Bounds on the spread of a 7σ hole in AlI

AlI has a bond of 2.58 Å, with z pointing from Al to I. Ĥ is the Coulomb Hamiltonian of 10 electrons (28 more are frozen) in 8 orbitals: 7σ² 8σ² 4π⁴ 9σ² of Hartree–Fock (RHF) in def2-TZVP (whose core potential replaces a further 28 electrons, not counted in the labels), and the span of their 3 most occupied MP2 natural virtuals. Its rounded integrals define a finite-basis problem, not the continuum one. Energies are in eV, with totals counted from E(RHF) = −538.638 Eh. The Fock levels are 7σ −23.72, 8σ −13.01, 4π −10.04, 9σ −8.69, 5π 4.92 and 10σ 7.70. Percentages are uncertified weights of vectors in excitations i → a of the RHF determinant (only the largest are listed).

ψ is the lowest of 328 ¹A₁ states (in C₂v). An electron is suddenly removed from 7σ. Bound the probability F(t) that the ion is left less than t above ψ, from k Lanczos steps on the normalized hole state. Their diagonal and off-diagonal elements a_k and b_k are fixed by its first 2k energy moments (ψ comes from an untimed, verified diagonalization). Bounds are rounded outwards. Widths are taken from the printed bounds; other table entries, intermediate steps and diagnostics use unrounded values.

The 7σ spin orbital has occupation 0.9995, and its hole spreads over 616 ²A₁ states with mean a₁ = 23.816, against Koopmans' 23.72. The variance, b₁² = 3.766², is 29% 8σ 4π → 5π, 19% 7σ 9σ → 10σ and 16% 7σ 4π → 5π. By Cantelli, F(20) ≤ 3.766²/(3.766² + 3.816²) ≈ 0.494 and F(32) ≥ 8.184²/(3.766² + 8.184²) ≈ 0.825.

With a₂ = 29.303 and b₂ = 8.551, the orthonormal polynomials at t = 26 are p₁ = 2.184/3.766 = 0.5799 and p₂ = (−3.303×0.5799 − 3.766)/8.551 = −0.6644. So a line at 26 can hold at most 1/(1 + 0.5799² + 0.6644²) ≈ 0.563. It does so when the Lanczos matrix is extended to 3×3 with the diagonal element 26 − 8.551×0.5799/(−0.6644) ≈ 33.5, which gives the rounded weights 0.4173 at 20.1, 0.5625 at 26 and 0.0202 at 40.5. By the Chebyshev–Markov–Stieltjes inequalities, its weight below t, without and with that line, encloses the true one: F(26) is in [0.417, 0.980]. No gap is needed.

The chain goes on with (a, b) = (37.2, 11.0), (45.1, 16.2), …, and 32 steps take 14 ms. The table bounds F(t), and its last row the most that any cell of a fine partition of the energy axis can hold:
t | k = 1 | k = 2 | k = 4 | k = 8 | k = 16 | k = 32
20 | [0, 0.494] | [0, 0.406] | [0, 0.396] | [0, 0.378] | [0.002, 0.364] | [0.014, 0.355]
22 | [0, 0.812] | [0, 0.811] | [0.081, 0.659] | [0.179, 0.554] | [0.284, 0.457] | [0.348, 0.378]
23 | [0, 0.956] | [0.021, 0.910] | [0.169, 0.761] | [0.258, 0.642] | [0.322, 0.526] | [0.354, 0.428]
24 | [0.002, 1] | [0.129, 0.947] | [0.251, 0.863] | [0.310, 0.774] | [0.347, 0.671] | [0.370, 0.569]
25 | [0.089, 1] | [0.280, 0.967] | [0.333, 0.941] | [0.362, 0.915] | [0.386, 0.882] | [0.448, 0.813]
26 | [0.251, 1] | [0.417, 0.980] | [0.436, 0.973] | [0.475, 0.962] | [0.559, 0.943] | [0.688, 0.907]
28 | [0.552, 1] | [0.611, 0.996] | [0.687, 0.987] | [0.776, 0.975] | [0.840, 0.963] | [0.879, 0.950]
32 | [0.825, 1] | [0.827, 1] | [0.902, 0.996] | [0.923, 0.991] | [0.940, 0.984] | [0.954, 0.975]
any one line | ≤ 1 | ≤ 0.90 | ≤ 0.62 | ≤ 0.56 | ≤ 0.51 | ≤ 0.38

Diagonalization (uncertified) finds the main lines 0.34 at 19.98 (43% 8σ 4π → 5π), 0.058 at 23.38 (63% 4π² 9σ → 5π²), 0.060 at 23.87 (34% 8σ 9σ → 10σ) and 0.32 at 25.22 (31% 7σ hole). The widest interval left, at t = 25, is 0.22 eV from the line at 25.22. At k = 32, the moments prove that no state of the ion holds half of the 7σ hole, so the orbital picture fails for it.

For each hole, the same bounds on F at a window's two ends bound the weight in it:
hole | occupation | a₁ | b₁ | k | heaviest Ritz line | window | weight in it
7σ | 0.999 | 23.82 | 3.77 | 32 | 0.357 at 25.37 | 23 to 27 | [0.400, 0.577]
8σ | 0.988 | 13.30 | 3.36 | 32 | 0.886 at 12.43 | 10 to 14 | [0.885, 0.886]
4π | 0.992 | 10.30 | 2.69 | 32 | 0.963 at 9.82 | 8 to 12 | [0.963, 0.964]
9σ | 0.992 | 8.79 | 2.84 | 32 | 0.976 at 8.38 | 6 to 10 | [0.976, 0.977]